3-state Potts model on the star lattice, with J₁, J₂, J₃, J₄ and J₅

The infinite star lattice has sites (0,−5), (−5,0), (5,0), (3,1), (1,3), (0,5), repeated with periods (4,4) and (−4,8), with metric R² = x² + xy + y². Each site has one of 3 colours s, and H = Σ J δ(sᵢ, sⱼ), counting each pair once, with couplings labelled by symmetry class.

class | R² | example | pairs per site
1 | 3 | (5,0) to (3,1) | 1
2 | 4 | (3,1) to (1,3) | 1/2
3 | 13 | (5,0) to (1,3) | 2
4 | 25 | (5,0) to (0,5) | 1
5 | 27 | (7,0) to (1,3) | 1

Bound the ground-state energy per site, E₀, for (J₁, J₂, J₃, J₄, J₅) = (8, 2, 7, −3, −4), (5, 3, 1, −1, −1), (20, 15, 1, −2, −1) and (5, 3, −2, 1, −1).

With spatial averages P = ⟨δ(sᵢ, sⱼ)⟩, the energy per site is E = J₁P₁ + (1/2)J₂P₂ + 2J₃P₃ + J₄P₄ + J₅P₅. An inequality that holds in every state of a small cluster can be averaged over all the cluster's symmetry images. That makes it a linear constraint on these moments in any configuration, periodic or not. Below, a, b, c, … are the values on a cluster's sites, in order, and brackets give the classes of their pairs. Each step adds a constraint that the last optimum violates, and minimizes E again. The steps were picked from a wider search, with the final certificate known.

For (8, 2, 7, −3, −4), E = 8P₁ + P₂ + 14P₃ − 3P₄ − 4P₅. Term by term, E ≥ −7 at the moments (P₁, P₂, P₃, P₄, P₅) = (0, 0, 0, 1, 1).
On the 4-site cluster a (4,−1), b (5,0), c (3,1), d (1,3) [ab, ac, bc in class 1; cd in 2; ad, bd in 3], unit weights give ⟨Σ N²⟩ = 4 + 6P₁ + 2P₂ + 4P₃ ≥ 4+1+1, or L₁ = −1 + 3P₁ + P₂ + 2P₃ ≥ 0. Here N is the total weight of the sites of one colour, and 3 integers with a given sum have the least Σ N² when as equal as possible. It was −1 at the last optimum; now linear programming gives E ≥ −6 at (0, 1, 0, 1, 1).
On the triangle a (7,0), b (3,1), c (1,3) [bc in 2; ab in 3; ac in 5], weights 1, 1, −1 give ⟨Σ N²⟩ = 3 − 2P₂ + 2P₃ − 2P₅ ≥ 1, or L₂ = 1 − P₂ + P₃ − P₅ ≥ 0. It was −1; now E ≥ −13/3 at (1/3, 0, 0, 1, 1).
On (5,0), (3,1), (0,5) [ab in 1; bc in 3; ac in 4], weights −1, 1, 1 give ⟨Σ N²⟩ = 3 − 2P₁ + 2P₃ − 2P₄ ≥ 1, or L₃ = 1 − P₁ + P₃ − P₄ ≥ 0. It was −1/3; now E ≥ −10/3 at (1/3, 0, 0, 2/3, 1).
The certificate is E + 10/3 = (11/3)L₁ + (8/3)L₂ + 3L₃ + P₃ + (4/3)(1 − P₅), in which no term is negative. From above, a search of periodic cells suggests colour 1 at (0,−5), (5,−5), (−1,−3), (4,−3), (−8,−1), (9,−1), (−7,0), (7,0), (−16,1), (15,1), (−4,3), (1,3), (−13,4), (9,4), (7,5), (−9,8), (1,8), (0,17); colour 2 at (1,−16), (4,−13), (8,−9), (−1,−8), (0,−7), (3,−4), (−3,−1), (−5,0), (17,0), (3,1), (8,1), (−3,4), (−5,5), (0,7), (5,7), (−1,9), (4,9), (1,15); otherwise colour 3, with periods (12,12), (−12,24) (54-site cell). Per cell 18 of 54, 0 of 27, 0 of 108, 36 of 54 and 54 of 54 pairs are alike, which matches the optimum, so E₀ = −10/3.
Relative to the ordering energy (a uniformly random configuration’s energy minus this one’s), 16/3 + 10/3 = 26/3, the gap went 42%, 31%, 12%, 0, and dropping one constraint reopens it to 42% (L₁), 31% (L₂) or 12% (L₃). For general couplings the multipliers are (J₁ − J₄)/3 on L₁, (2J₁ − 3J₂ − 2J₄)/6 on L₂, −J₄ on L₃, (J₂ + 4J₃ + 4J₄ − 2J₁)/2 on P₃ and (3J₂ + 2J₄ − 2J₁ − 6J₅)/6 on (1 − P₅). Varying J₃ alone, the proof holds for J₃ ≥ 13/2. Below 13/2 the structure is beaten by colour 1 at (−1,−3), (4,−3), (7,0), (−4,3), (1,3), (1,8); colour 2 at (0,−5), (5,−5), (−5,0), (5,0), (−5,5), (0,5); otherwise colour 3, with periods (8,8), (−8,16) (24-site cell), with moments (1/6, 1/6, 1/6, 1, 1).

For (5, 3, 1, −1, −1), E = 5P₁ + (3/2)P₂ + 2P₃ − P₄ − P₅. With L₁ to L₃, E ≥ −1 at (0, 0, 1/2, 1, 1).
On the sites of L₃, weights 1, 1, −1 give ⟨Σ N²⟩ = 3 + 2P₁ − 2P₃ − 2P₄ ≥ 1, or L₄ = 1 + P₁ − P₃ − P₄ ≥ 0. It was −1/2; now E ≥ −3/5 at (1/5, 0, 1/5, 1, 1).
On the sites of L₂, weights −1, 1, 1 give ⟨Σ N²⟩ = 3 + 2P₂ − 2P₃ − 2P₅ ≥ 1, or L₅ = 1 + P₂ − P₃ − P₅ ≥ 0. It was −1/5; now E ≥ −7/12 at (1/6, 1/6, 1/6, 1, 1).
The certificate is E + 7/12 = (17/12)L₁ + (3/4)L₄ + (1/12)L₅ + (1/4)(1 − P₄) + (11/12)(1 − P₅). Take colour 1 at (−1,−3), (4,−3), (7,0), (−4,3), (1,3), (1,8); colour 2 at (0,−5), (5,−5), (−5,0), (5,0), (−5,5), (0,5); otherwise colour 3, with periods (8,8), (−8,16) (24-site cell). Per cell 4 of 24, 2 of 12, 8 of 48, 24 of 24 and 24 of 24 pairs are alike, which matches the optimum, so E₀ = −7/12.
Relative to the ordering energy, 13/6 + 7/12 = 11/4, the gap went 15%, 0.61%, 0, and dropping one constraint reopens it to 52% (L₁), 9.1% (L₄) or 0.61% (L₅). As P₃ = 1/6 + (1/6)L₁ − (1/2)L₄ − (1/6)L₅ + (1/2)(1 − P₄) + (1/6)(1 − P₅), any configuration within ε of E₀ has 1/6 − 2ε ≤ P₃ ≤ 1/6 + 2ε.

For (20, 15, 1, −2, −1), E = 20P₁ + (15/2)P₂ + 2P₃ − 2P₄ − P₅. With L₁ to L₅, E ≥ −1/2 at (0, 0, 1/2, 1/2, 1/2).
On a (4,−3), b (5,0), c (7,0), d (3,1), e (1,3), with [ab] for δ(a, b), add these lines, whose means follow the arrows:
  2[bd] → 2P₁
  2([bc] + [de]) → 4P₂
  −2([ab] + [ad]) → −4P₃
  −([ac] + [ae] + [ce]) → −3P₅
Over 3⁵ states the least sum is −3, so L₆ = 3 + 2P₁ + 4P₂ − 4P₃ − 3P₅ ≥ 0. It was −1/2; now E ≥ −1/3 at (0, 0, 1/2, 1/2, 1/3).
The certificate is E + 1/3 = (8/3)L₁ + 2L₄ + (1/3)L₆ + (28/3)P₁ + (7/2)P₂. Take colour 1 where 8x + y ≡ 1, 4, 5, 8, 19, 35 mod 36; colour 2 for 11, 13, 16, 17, 20, 31; otherwise colour 3 (18-site cell). Per cell 0 of 18, 0 of 9, 18 of 36, 9 of 18 and 6 of 18 pairs are alike, which matches the optimum, so E₀ = −1/3.
Relative to the ordering energy, 53/6 + 1/3 = 55/6, the gap went 1.8%, 0, and dropping one constraint reopens it to 29% (L₁), 11% (L₄) or 1.8% (L₆). For general couplings the multipliers are (6J₃ − 3J₄ − 4J₅)/6 on L₁, −J₄ on L₄, −J₅/3 on L₆, (6J₁ − 18J₃ + 15J₄ + 16J₅)/6 on P₁ and (J₂ − 2J₃ + J₄ + 4J₅)/2 on P₂. Varying J₄ alone, the proof holds for −86/15 ≤ J₄ ≤ 0. Above 0 the structure is beaten by colour 1 where 5x + y ≡ 1, 7, 17, 23 mod 24; colour 2 for 5, 13, 16, 20; otherwise colour 3 (12-site cell), with moments (0, 0, 1/2, 0, 1/3).

For (5, 3, −2, 1, −1), E = 5P₁ + (3/2)P₂ − 4P₃ + P₄ − P₅. With L₁ to L₆, E ≥ −29/8 at (0, 1/4, 1, 0, 0).
On (4,−1), (5,0), (1,3) [ab in 1; ac, bc in 3], weights 1, 1, −1 give ⟨Σ N²⟩ = 3 + 2P₁ − 4P₃ ≥ 1, or L₇ = 1 + P₁ − 2P₃ ≥ 0. It was −1; now E ≥ −7/3 at (0, 0, 1/2, 0, 1/3).
The certificate is E + 7/3 = (1/3)L₆ + (4/3)L₇ + 3P₁ + (1/6)P₂ + P₄. Take colour 1 where 5x + y ≡ 1, 7, 17, 23 mod 24; colour 2 for 5, 13, 16, 20; otherwise colour 3 (12-site cell). Per cell 0 of 12, 0 of 6, 12 of 24, 0 of 12 and 4 of 12 pairs are alike, which matches the optimum, so E₀ = −7/3.
Relative to the ordering energy, 5/6 + 7/3 = 19/6, the gap went 41%, 0, and dropping one constraint reopens it to 5.3% (L₆) or 41% (L₇). The simpler choice of colour 1 where 4x − y ≡ 1, 5 mod 12; colour 2 for 4, 11; otherwise colour 3 (6-site cell) has moments (0, 0, 1/2, 1/2, 0), so the certificate's nonzero terms are L₆ = 1 and P₄ = 1/2, and it lies (1/3)·1 + 1/2 = 5/6 above the lower bound.

The searches whose results were kept took 0.07 s, with candidate clusters and inequalities already listed.